Where Temple's bound loses for ¹A₁, ³A₁ and ³B₂ in BeHe₂⁶⁺ (equilateral triangle, R = 1.5 bohr)

Two electrons move in the continuum around fixed nuclei: Be, He(1) and He(2) form an equilateral triangle of side R, where R = 1.5. In atomic units Ĥ = h₁ + h₂ + 1/r₁₂, with h = −∇²/2 − 4/r_Be − 2/r_He(1) − 2/r_He(2). Energies omit the nuclear repulsion, 4/1.5 + 2·8/1.5 ≈ 13.333. The point group is C2v, with Be at (0, 0, 0.65), He(1) at (0, 0.75, −0.65) and He(2) at (0, −0.75, −0.65). In each of the sectors ¹A₁ (totally symmetric), ³A₁ and ³B₂ (transforming like y), the levels are E₀ ≤ E₁ ≤ …, with each multiplet counted once. How is a trial function's residual spread over kinetic energy, and what does weighting it gain?

Bounds are rounded outwards (lower ones and ρ down, upper ones up), and gaps and percentages come from the printed numbers. Gaps, w and w·m are rounded up, and shares of ‖r‖² down.

Certified lower bounds on the levels of h include −10.695 (1a₁), −6.448 (2a₁), −5.551 (1b₂), −3.949 (2b₂), −3.923 (3a₁), −3.799 (4a₁) and −2.650 (3b₂). Their sums bound the levels of Ĥ, as the repulsion is positive. Bazley's projection, 1/r₁₂ ≥ (Q r₁₂ Q)⁻¹ with Q spanned by the pairs of 34 orbitals, restores part of it:

sector | some low configurations without repulsion | Bazley's E₀ ≥ | Bazley's E₁ ≥
¹A₁ | (1a₁)² −21.390, 1a₁ 2a₁ −17.143, 1a₁ 3a₁ −14.618 | −19.300 | −16.298
³A₁ | 1a₁ 2a₁ −17.143, 1a₁ 3a₁ −14.618, 1a₁ 4a₁ −14.494 | −16.385 | −13.798
³B₂ | 1a₁ 1b₂ −16.246, 1a₁ 2b₂ −14.644, 1a₁ 3b₂ −13.345 | −15.527 | −13.784

For a normalized ψ of K symmetrized correlated Gaussians, λ = ⟨Ĥ⟩ is an upper bound and r = (Ĥ − λ)ψ is the residual. If λ < ρ ≤ E₁, then (Ĥ − E₀)(Ĥ − ρ) ≥ 0, which gives Temple's E₀ ≥ λ − ‖r‖²/(ρ − λ). Even with half its kinetic energy, h is certified to stay above −21. So with T the electrons' kinetic energy and any s > 0, Ĥ + c ≥ (T + s)/2 for c = 42 + s/2. Dividing the product by Ĥ + c discounts the residual's short wavelengths, and gives the weighted bound E₀ ≥ λ − μ(ρ + c)/(ρ − λ) for a certified μ ≥ 2⟨r|(T + s)⁻¹|r⟩. Both norms are rounded up far enough to cover the rounding of λ.

Both norms come from m(t) = ⟨r|exp(−tT)|r⟩, in which kinetic energies above about 1/t are damped: ‖r‖² = m(0), and μ must be at least 2∫exp(−st)m(t)dt over t > 0. That integrand is convex, so trapezoids overestimate it, and any μ ≥ Σ w·m will do. The weight w is exp(−st) times the lengths of the intervals beside t, with 2/s for the unbounded one. Each sector's first table has m for several bases, and that sum for the largest, all rounded up. Its second compares some smaller bases' gaps with their error, estimated by the height δ of their λ above the best one.

¹A₁ has ρ = −16.298, s = 10 and c = 47:

t | m, K = 8 | m, K = 32 | m, K = 128 | w | w·m
0 | 42.5 | 8.78 | 1.32 | 2.00×10⁻⁷ | 2.64×10⁻⁷
2×10⁻⁷ | not computed | not computed | 0.188 | 1.00×10⁻⁶ | 1.88×10⁻⁷
1×10⁻⁶ | not computed | not computed | 0.0475 | 4.80×10⁻⁶ | 2.28×10⁻⁷
5×10⁻⁶ | not computed | 1.98 | 0.0124 | 1.90×10⁻⁵ | 2.36×10⁻⁷
2×10⁻⁵ | not computed | 0.650 | 0.00423 | 9.50×10⁻⁵ | 4.02×10⁻⁷
0.0001 | 12.5 | 0.206 | 0.00121 | 0.000480 | 5.81×10⁻⁷
0.0005 | 4.10 | 0.0613 | 0.000363 | 0.00190 | 6.90×10⁻⁷
0.002 | 1.47 | 0.0187 | 0.000122 | 0.00932 | 1.14×10⁻⁶
0.01 | 0.277 | 0.00390 | 2.87×10⁻⁵ | 0.0435 | 1.25×10⁻⁶
0.05 | 0.0480 | 0.000651 | 4.05×10⁻⁶ | 0.116 | 4.70×10⁻⁷
0.2 | 0.00957 | 9.06×10⁻⁵ | 3.79×10⁻⁷ | 0.0474 | 1.80×10⁻⁸

The sum is at most 5.47×10⁻⁶. With μ = 5.47×10⁻⁶ and λ = −19.0716207 the gap is 5.47×10⁻⁶·30.702/2.7736207 ≤ 0.0000606, against Temple's 1.32/2.7736207 ≤ 0.476. So E₀ ∈ [−19.0716813, −19.0716207].

K | λ | δ | ‖r‖² | μ | Temple gap/δ | weighted gap/δ
2 | −18.705 | 0.367 | 118 | 0.725 | 134 | 25
4 | −18.974 | 0.0976 | 75.4 | 0.191 | 289 | 22
8 | −19.048 | 0.0236 | 42.5 | 0.0499 | 655 | 24
16 | −19.0679 | 0.00372 | 23.3 | 0.00842 | 2261 | 25
32 | −19.07130 | 0.000321 | 8.78 | 0.000783 | 9863 | 27

³A₁ has ρ = −13.798, s = 10 and c = 47:

t | m, K = 16 | m, K = 64 | m, K = 256 | w | w·m
0 | 17.8 | 2.80 | 0.806 | 2.00×10⁻⁷ | 1.62×10⁻⁷
2×10⁻⁷ | not computed | not computed | 0.0846 | 1.00×10⁻⁶ | 8.46×10⁻⁸
1×10⁻⁶ | not computed | not computed | 0.0168 | 4.80×10⁻⁶ | 8.07×10⁻⁸
5×10⁻⁶ | not computed | 0.318 | 0.00477 | 1.90×10⁻⁵ | 9.07×10⁻⁸
2×10⁻⁵ | not computed | 0.146 | 0.00213 | 9.50×10⁻⁵ | 2.03×10⁻⁷
0.0001 | 2.74 | 0.0457 | 0.000886 | 0.000480 | 4.26×10⁻⁷
0.0005 | 1.03 | 0.0138 | 0.000321 | 0.00190 | 6.10×10⁻⁷
0.002 | 0.390 | 0.00465 | 0.000117 | 0.00932 | 1.10×10⁻⁶
0.01 | 0.0900 | 0.00140 | 2.83×10⁻⁵ | 0.0435 | 1.24×10⁻⁶
0.05 | 0.0202 | 0.000262 | 4.13×10⁻⁶ | 0.116 | 4.80×10⁻⁷
0.2 | 0.00389 | 2.95×10⁻⁵ | 3.55×10⁻⁷ | 0.0474 | 1.69×10⁻⁸

The sum is at most 4.50×10⁻⁶. With μ = 4.50×10⁻⁶ and λ = −16.3660606 the gap is 4.50×10⁻⁶·33.202/2.5680606 ≤ 0.0000582, against Temple's 0.806/2.5680606 ≤ 0.314. So E₀ ∈ [−16.3661188, −16.3660606].

K | λ | δ | ‖r‖² | μ | Temple gap/δ | weighted gap/δ
1 | −14.942 | 1.42 | 82.5 | 2.12 | 51 | 43
2 | −15.918 | 0.448 | 79.8 | 0.707 | 84 | 25
4 | −16.246 | 0.120 | 56.9 | 0.212 | 194 | 24
8 | −16.330 | 0.0361 | 37.3 | 0.0613 | 408 | 22
32 | −16.3650 | 0.00106 | 10.3 | 0.00218 | 3785 | 27

³B₂ has ρ = −13.784, s = 10 and c = 47:

t | m, K = 16 | m, K = 64 | m, K = 256 | w | w·m
0 | 19.0 | 3.97 | 0.760 | 1.00×10⁻⁶ | 7.60×10⁻⁷
1×10⁻⁶ | not computed | not computed | 0.0204 | 5.00×10⁻⁶ | 1.02×10⁻⁷
5×10⁻⁶ | not computed | 0.566 | 0.00664 | 1.90×10⁻⁵ | 1.27×10⁻⁷
2×10⁻⁵ | not computed | 0.190 | 0.00268 | 9.50×10⁻⁵ | 2.55×10⁻⁷
0.0001 | 3.68 | 0.0464 | 0.000993 | 0.000480 | 4.77×10⁻⁷
0.0005 | 1.32 | 0.0148 | 0.000367 | 0.00190 | 6.98×10⁻⁷
0.002 | 0.431 | 0.00547 | 0.000140 | 0.00932 | 1.31×10⁻⁶
0.01 | 0.0952 | 0.00155 | 3.85×10⁻⁵ | 0.0435 | 1.68×10⁻⁶
0.05 | 0.0189 | 0.000294 | 6.05×10⁻⁶ | 0.116 | 7.02×10⁻⁷
0.2 | 0.00267 | 4.28×10⁻⁵ | 5.66×10⁻⁷ | 0.0474 | 2.69×10⁻⁸

The sum is at most 6.14×10⁻⁶. With μ = 6.14×10⁻⁶ and λ = −15.504441 the gap is 6.14×10⁻⁶·33.216/1.720441 ≤ 0.000119, against Temple's 0.760/1.720441 ≤ 0.442. So E₀ ∈ [−15.504560, −15.504441].

K | λ | δ | ‖r‖² | μ | Temple gap/δ | weighted gap/δ
1 | −13.953 | 1.55 | 80.2 | 2.15 | 306 | 273
2 | −14.939 | 0.565 | 79.1 | 0.790 | 121 | 40
4 | −15.343 | 0.161 | 57.6 | 0.257 | 229 | 34
8 | −15.460 | 0.0444 | 38.8 | 0.0796 | 521 | 36
32 | −15.5033 | 0.00114 | 7.64 | 0.00233 | 3898 | 39

At most 2.72 m(t) of ‖r‖² can lie at kinetic energies T < 1/t, so the rest lies higher. That share is shown for the largest basis, using a lower bound on its ‖r‖². The table also gives the factors by which the error and the two norms fall as K grows, and the enclosure's width relative to the ionization energy (the ion's ground energy, from a separate trial function, less this level's upper bound: −10.692 + 19.071 = 8.379 for ¹A₁, −10.692 + 16.366 = 5.674 for ³A₁, −10.692 + 15.504 = 4.812 for ³B₂).

sector | share of ‖r‖² | K | δ falls by | μ by | ‖r‖² by | width | seconds for the largest basis
¹A₁ | 1 − 2.72·0.0475/1.31 ≥ 90% at T > 1000000 | 8 → 32 | 74 | 64 | 4.8 | 0.00072% | 30
³A₁ | 1 − 2.72·0.0846/0.804 ≥ 71% at T > 5000000 | 4 → 32 | 113 | 97 | 5.5 | 0.0010% | 97
³B₂ | 1 − 2.72·0.0204/0.758 ≥ 92% at T > 1000000 | 4 → 32 | 141 | 110 | 7.5 | 0.0025% | 94